Delsarte–Yudin and Cohn–Woo three-point bounds for 15 axes on ℝP³ with the frame potential (1 − r²)⁴

N = 15 undirected axes in ℝ⁴ act as classical particles. Two at an angle θ have the distance r = sin θ. (As unit quaternions they are orientations of a rigid body, and θ is half the rotation angle.) The energy E sums (1 − r²)⁴ over all 105 pairs, and E₀ is its minimum.

Bounds are rounded outwards (lower ones down, upper ones up). The percentages that pairs and triples leave or close come from the printed bounds, and shares of the slack are rounded so that they add up.

With t = cos²θ, a pair has f(t) = t⁴. The zonal polynomials of ℝP³ are P₁ = (4t − 1)/3, P₂ = (16t² − 12t + 1)/5, P₃ = (64t³ − 80t² + 24t − 1)/7, P₄ = (256t⁴ − 448t³ + 240t² − 40t + 1)/9, … By the addition theorem, each structure factor S_k = 1 + (2/15) Σ_pairs P_k(t) is a sum of squares. For h = Σ c_k P_k,
E = 112.5 c₀ − 7.5 h(1) + Σ_pairs (f − h) + 7.5 Σ_(k≥1) c_k S_k,
so E₀ ≥ 112.5 c₀ − 7.5 h(1) if h ≤ f and c₁, c₂, … ≥ 0.

Where should h touch f? The uniform moments are ⟨t^j⟩ = 1/4, 1/8, 5/64, … If S₁ to S_m vanished, a particle's 14 partners would have Σ t^j = 15⟨t^j⟩ − 1 = 11/4, 7/8, 11/64, … up to j = m. Rule m, the Gauss or Radau quadrature for these sums, puts w partners at each root t of a polynomial. As f's derivatives are nonnegative, its Hermite interpolant there is an h ≤ f. Each has c_k ≥ 0, and proves E₀ ≥ 7.5 Σ w f. The last column is the rule's own 1 + Σ w P_(m+1)(t), which no real configuration can make negative. All entries are calculated from the unrounded t and w.
m | polynomial | t (w) | f(t) | lower bound | S_(m+1)
1 | 56t − 11 | 0.196 (14) | 0.001489 | 0.156 | −1.1
2 | t(22t − 7) | 0 (5.36), 7/22 (8.64) | 0, 0.01025 | 0.664 | 0.97
At m = 3, 16t² − 1 has a root outside (0, 1). Rule 2 has S₄ = 2.3, S₅ = −0.39, S₆ = 1.5, S₇ = 1.3, S₈ = 0.87. Imposing S_k ≥ 0 up to k = 14 gives 0.699.

For an explicit h of degree 2, round the nodes to 0, 0.3, 0.3 (doubled where h is tangent). Calculated unrounded and shown to 5 decimals, f's divided differences are
order 0: 0, 0.0081, 0.0081
order 1: 0.027, 0.108
order 2: 0.27
h = 0.027t + 0.27t(t − 0.3)
= −0.054t + 0.27t²
= 0.02025 + 0.11138 P₁ + 0.08438 P₂.
Here f − h = t(t − 0.3)² f⁽³⁾(ξ)/6 ≥ 0, h(1) = 0.216 and E₀ ≥ 0.65.

Could real particles follow rule 2? Call its shells A, B. The polynomials ℓ_a = Σ ℓ_ak P_k that are 1 on shell a and 0 on the others are 0.2143 − 2.3571 P₁, 0.7857 + 2.3571 P₁. Sums of their products would be uniform averages, so a pair in shell c, at t, would carry 15 Σ ℓ_ak ℓ_bk P_k(t)/n_k − ℓ_a(1)δ_bc − ℓ_b(1)δ_ac triangles with the other sides a and b, where n_k = 1, 9 counts harmonics. The table uses the unrounded t and ℓ.
ab on c | Gram determinant (best signs) | count
AA on A | 1 | 1.888
AB on A | 0.682 | 2.469
BB on A | 0.364 | 6.173
AA on B | 0.682 | 1.531
AB on B | 0.364 | 3.827
BB on B | 0.404 | 3.816
The counts aren't all integers.

For three distinct particles x, y, z let u = x·y, v = x·z, p = y·z − uv and q = (1 − u²)(1 − v²). The zonal polynomials of the azimuths about x become Q₀ = 1, Q₁ = p, Q₂ = (3p² − q)/2, Q₃ = (5p³ − 3pq)/2, Q₄ = (35p⁴ − 30p²q + 3q²)/8, Q₅ = (63p⁵ − 70p³q + 15pq²)/8, … Averaged over triples, for i, j of the parity of k, M_k[i, j] = 13⟨u^i v^j Q_k⟩ + ⟨u^(i+j) (1 − u²)^k⟩ is positive semidefinite, by the same addition theorem, and the Gram determinant requires q ≥ p². A semidefinite program adds this up to total degree D, and interval arithmetic verifies its bound.
D | moments | nearest shells t (w) with w > 0.06, uncertified | lower bound | seconds
8 | 14 | 0.01 (5.8), 0.33 (8.2) | no gain | 0.2
12 | 33 | 0.02 (6), 0.33 (8) | 0.7224 | 0.2
16 | 63 | 0.004 (3.8), 0.06 (2.3), 0.19 (0.4), 0.34 (7.4) | 0.7503 | 0.6
20 | 107 | 0.0008 (4.1), 0.09 (2.6), 0.34 (7.4) | 0.7544 | 2.9
24 | 168 | 0.0008 (3.7), 0.04 (1), 0.1 (2), 0.34 (7.3) | 0.7551 | 26
At D = 12 the partners aren't all resolved into sharp shells. Each t is a group's mean, and the rms spread about the means is 0.03.

The best of 1000 numerical descents has, numerically, 2 kinds of site (9 + 6). Its pairs lie at t = 0 (×27), 1/16 (×18), 1/4 (×24), 3/8 (×36), where f = 0, 1.526×10⁻⁵, 0.003906, 0.01978. Its verified energy gives 0.7551 ≤ E₀ ≤ 0.8060. Pairs alone leave 13% of the upper bound. Triples close 0% of that at D = 8, 21.9% at D = 12, 47.9% at D = 16, 51.8% at D = 20 and 52.4% at D = 24, leaving 6.3%.

At D = 16 the gain over pairs (uncertified) falls to 93% without q ≥ p², 22% without M₁, 9% without M₂, 19% without M₃, 83% without M₄ and 70% without M₅. It stays above 95% without M₀. These tests don't cover the other constraints. At D = 24, S₁ to S₆ are 0.00057, 0.015, 1.1, 1.9, 0.21, 0.96 in the relaxed optimum and 0, 0.030, 1.1, 1.9, 0.28, 1.0 in the trial. On the trial, the certificate's slack comes from penalized triangles (26%), M₅ (22%), M₂ (21%), M₄ (19%) and smaller terms (12%). No pair's slack can exceed the gap, so interval bounds on it show that a ground state has every r ≥ 0.18.